Partition function of an Ising antiferromagnet on the complete bipartite graph K(4,5)

Spins σ = ±1 on sites a to i have H = −ΣJσσ′ over 20 bonds.
J = −1: ae, af, ag, ah, ai, be, bf, bg, bh, bi, ce, cf, cg, ch, ci, de, df, dg, dh, di
Bound ln Z at kT = 2.

Bounds are rounded outwards (lower ones down, upper ones up), and the gaps between them come from the printed numbers.

As a trial state, keep only the tree ag, ah, be, bh, cf, ch, dh, di. Correlations multiply along it, with t = tanh(1/2) = 0.4621, so the other bonds' J⟨σσ⟩ are: ae via hb, t³; af via hc, t³; ai via hd, t³; bf via hc, t³; bg via ha, t³; bi via hd, t³; ce via hb, t³; cg via ha, t³; ci via hd, t³; de via hb, t³; df via hc, t³; dg via ha, t³. Gibbs–Bogoliubov adds (12t³)/T to 9 ln 2 + 8 ln cosh(1/2), so ln Z ≥ 7.791. Retuning the tree's correlations gives 10.770, with ah moving most, to −0.998.

If a random tree contains each bond with probability ρ, then H is the mean of tree models with couplings J/ρ, and convexity bounds ln Z from above. With the three trees
ae, ag, bf, bg, cg, ch, dh, di
ag, ah, be, bh, cf, ci, de, df
af, ai, be, bi, ce, de, dg, dh
equally likely, ln Z ≤ 9 ln 2 + (16/3) ln cosh(3/2) + (8/3) ln cosh(3/4) ≤ 11.490. Over all 32,000 spanning trees, ρ is the effective resistance: 2/5 on every bond. That gives 11.325.

Any n sites can hold Σρ ≤ n − 1, and within that limit the best ρ evens out |J|/ρ. The densest part is the whole graph, with Σ|J| = 20 for eight tree bonds. So ln Z ≤ 9 ln 2 + 8 ln cosh(5/4) ≤ 11.325, whatever the signs.

Splitting Z by the relative signs of some spins merges them into one, which feels the sum of their fields. Each line bounds one branch's ln Z with its own best ρ, after any constant ΣJσσ′/T among the merged spins.
a = b: field −2e − 2f − 2g − 2h − 2i; 8 ln 2 + 7 ln cosh(10/7) ≤ 11.0841
a = −b: field 0; 8 ln 2 + 6 ln cosh(5/6) ≤ 7.4244
a = b = c: field −3e − 3f − 3g − 3h − 3i; 7 ln 2 + 6 ln cosh(5/3) ≤ 10.9035
a = b = −c: field −e − f − g − h − i; 7 ln 2 + 6 ln cosh(5/6) ≤ 6.7312
a = −b = c: field −e − f − g − h − i; 7 ln 2 + 6 ln cosh(5/6) ≤ 6.7312
a = −b = −c: field e + f + g + h + i; 7 ln 2 + 6 ln cosh(5/6) ≤ 6.7312
a = b = c = d: field −4e − 4f − 4g − 4h − 4i; 6 ln 2 + 5 ln cosh(2) ≤ 10.784
a = b = c = −d: field −2e − 2f − 2g − 2h − 2i; 6 ln 2 + 5 ln cosh(1) ≤ 6.328
a = b = −c = d: field −2e − 2f − 2g − 2h − 2i; 6 ln 2 + 5 ln cosh(1) ≤ 6.328
a = b = −c = −d: field 0; 6 ln 2 ≤ 4.159
a = −b = c = d: field −2e − 2f − 2g − 2h − 2i; 6 ln 2 + 5 ln cosh(1) ≤ 6.328
a = −b = c = −d: field 0; 6 ln 2 ≤ 4.159
a = −b = −c = d: field 0; 6 ln 2 ≤ 4.159
a = −b = −c = −d: field 2e + 2f + 2g + 2h + 2i; 6 ln 2 + 5 ln cosh(1) ≤ 6.328
The table sums Z over the branches, giving each its own retuned tree for the lower bound. The spins are picked greedily for the upper bound, in an untimed search. Gaps are relative to ln Z − 9 ln 2, which by enumeration is 4.595.
spins merged | ln Z ≥ | ln Z ≤ | gap | time
ab | 10.820 | 11.110 | 6.3% | 0.09 s
abc | 10.826 | 10.949 | 2.7% | 0.1 s
abcd | 10.833 | 10.834 | 0.022% | 0.02 s

Of 60 rings of 4 bonds, none is frustrated. Enumeration gives the levels −20 (×2), −12 (×10), −10 (×8), −6 (×40), … and ln Z = 10.833. Bethe's choice ρ = 1 gives 8.641, which the bounds already show to be too low. At other temperatures, without branching, ln Z is bounded as follows.
T | tree ≥ | exact | reweighted ≤
8 | 6.30 | 6.41 | 6.63
4 | 6.65 | 7.11 | 7.71
1 | 20.69 | 20.70 | 20.75
1/2 | 40.69 | 40.69 | 40.70